The order of the levels of the logarithmic potential for bottomonium

In the continuum in three dimensions, H = −0.2∇² + V(r), in GeV and GeV⁻¹, for two quarks of mass 5, with V(r) = 0.75 ln r. A level's label starts with its number of radial nodes plus one. In what order do the lowest levels come, and how short a proof does each step have?

Bounds are rounded outwards (lower ones down, upper ones up), and each staircase's heights away from the curve that it bounds, sometimes with an extra margin. Gaps between levels come from the printed numbers.

At a fixed energy ε, w = √r times the radial function obeys w″ = Qw in the variable ln r, with Q = (ℓ + ½)² + 5r²(V − ε). By Sturm's theorem its zeros count the sector's levels below ε, and raising Q can only remove zeros. So a staircase above Q can prove that one level is below ε, and a staircase below Q that the next is above. The table lists consecutive levels from a validated integration, with the running number of states, not counting spin. It then gives the uncertified kinetic energy, the gap to the next level, between the middles of their intervals and relative to the lower one's kinetic energy, a separating ε, and the fewest steps found for the two staircases, with at most 60 each and round radii.

level | E between | states | ⟨T⟩ | gap | ε | steps
1s | 0.2875 and 0.2876 | 1 | 0.375 | 119% | 0.6 | 5 + 3
1p | 0.7351 and 0.7352 | 4 | 0.375 | 41% | 0.81 | 10 + 14
2s | 0.8899 and 0.8900 | 5 | 0.375 | 33% | 0.98 | 15 + 10
1d | 1.0143 and 1.0144 | 10 | 0.375 | 28% | 1.05 | 14 + 11
2p | 1.1175 and 1.1176 | 13 | 0.375 | 27% | 1.19 | 13 + 9
1f | 1.21744 and 1.21745 | 20 | 0.375 | 1.1% | – | none found
3s | 1.22155 and 1.22156 | 21 | 0.375 | 20% | 1.26 | 37 + 17
2d | 1.2949 and 1.2950 | 26 | 0.375 | 21% | 1.33 | 21 + 22
3p | 1.3725 and 1.3726 | 29 | 0.375 | – | – | –

Two of these pairs of staircases are written out below. On a step of height ±k², let a be k times its length in ln r. Then y = w′/w becomes k(y + k tanh a)/(k + y tanh a) for +k², and k(y − k tan a)/(k + y tan a) for −k². A finite first step starts w at y = k, and the last step adds a zero if it's entered with y < −k. A wall is an infinitely high step, which starts w at zero or ends the count. Each row gives the radius where a step ends, its height (proved in interval arithmetic), a, the new y and the zeros so far. The proof itself uses unrounded a and y.

For 1p < 0.81, Q = 2.25 − 4.05r² + 3.75r² ln r, and a staircase above Q must give at least one zero:
r | height | a | y | zeros
0.5 | 2.26 | – | 1.503 | 0
0.74 | 0.59 | 0.3011 | 1.099 | 0
0.94 | −0.58 | 0.1822 | 0.7574 | 0
1.15 | −1.53 | 0.2494 | 0.3826 | 0
1.4 | −2.41 | 0.3054 | −0.09905 | 0
2.15 | −3.2 | 0.7674 | −1.928 | 0
2.6 | −0.9 | 0.1803 | −3.336 | 0
3.2 | 5.45 | 0.4847 | −6.404 | 0
4.4 | 31.41 | 1.785 | 13.82 | 1
∞ | wall | – | – | 1

For 2s > 0.81, Q = 0.05(5 − 81r² + 75r² ln r), and a staircase below Q must give at most one zero:
r | height | a | y | zeros
0.08 | 0.16 | – | 0.4000 | 0
0.16 | −0.03 | 0.1201 | 0.2965 | 0
0.245 | −0.31 | 0.2372 | 0.1434 | 0
0.33 | −0.65 | 0.2401 | −0.05173 | 0
0.42 | −1.04 | 0.2459 | −0.3117 | 0
0.52 | −1.51 | 0.2624 | −0.6887 | 0
0.66 | −2.2 | 0.3536 | −1.492 | 0
0.87 | −3.22 | 0.4957 | −4.474 | 0
2.4 | −5.74 | 2.431 | −0.9256 | 1
2.7 | −4.17 | 0.2405 | −1.605 | 1
3.1 | −2.13 | 0.2016 | −2.455 | 1
3.6 | 2.1 | 0.2167 | −3.360 | 1
4.5 | 10.01 | 0.7060 | −4.057 | 1
∞ | 32.45 | – | k ≈ 5.696 | 1

For 2s < 0.98, Q = 0.25 − 4.9r² + 3.75r² ln r, and a staircase above Q must give at least two zeros:
r | height | a | y | zeros
0.15 | 0.26 | – | 0.5099 | 0
0.255 | −0.02 | 0.07504 | 0.3928 | 0
0.35 | −0.4 | 0.2003 | 0.2348 | 0
0.44 | −0.83 | 0.2085 | 0.03989 | 0
0.55 | −1.29 | 0.2534 | −0.2520 | 0
0.66 | −1.91 | 0.2520 | −0.6377 | 0
0.82 | −2.56 | 0.3473 | −1.422 | 0
1.5 | −3.54 | 1.136 | 8.713 | 1
1.85 | −7.35 | 0.5686 | 2.286 | 1
2.6 | −8.62 | 0.9992 | −1.031 | 1
3 | −6.77 | 0.3723 | −2.421 | 1
3.4 | −3.34 | 0.2287 | −4.117 | 1
4 | 5.03 | 0.3645 | −9.285 | 1
5.6 | 49.19 | 2.360 | 7.972 | 2
∞ | wall | – | – | 2

For 1d > 0.98, Q = 6.25 − 4.9r² + 3.75r² ln r, and a staircase below Q must give no zeros:
r | height | a | y | zeros
0.83 | 2.39 | – | 1.546 | 0
1.1 | 0.75 | 0.2439 | 1.229 | 0
1.3 | −0.37 | 0.1016 | 0.9673 | 0
1.5 | −1.36 | 0.1669 | 0.6764 | 0
1.75 | −2.33 | 0.2353 | 0.2806 | 0
2.95 | −3.17 | 0.9297 | −1.738 | 0
3.4 | −1.09 | 0.1482 | −2.521 | 0
3.9 | 2.65 | 0.2233 | −3.279 | 0
4.9 | 9.34 | 0.6976 | −4.066 | 0
∞ | 31.69 | – | k ≈ 5.629 | 0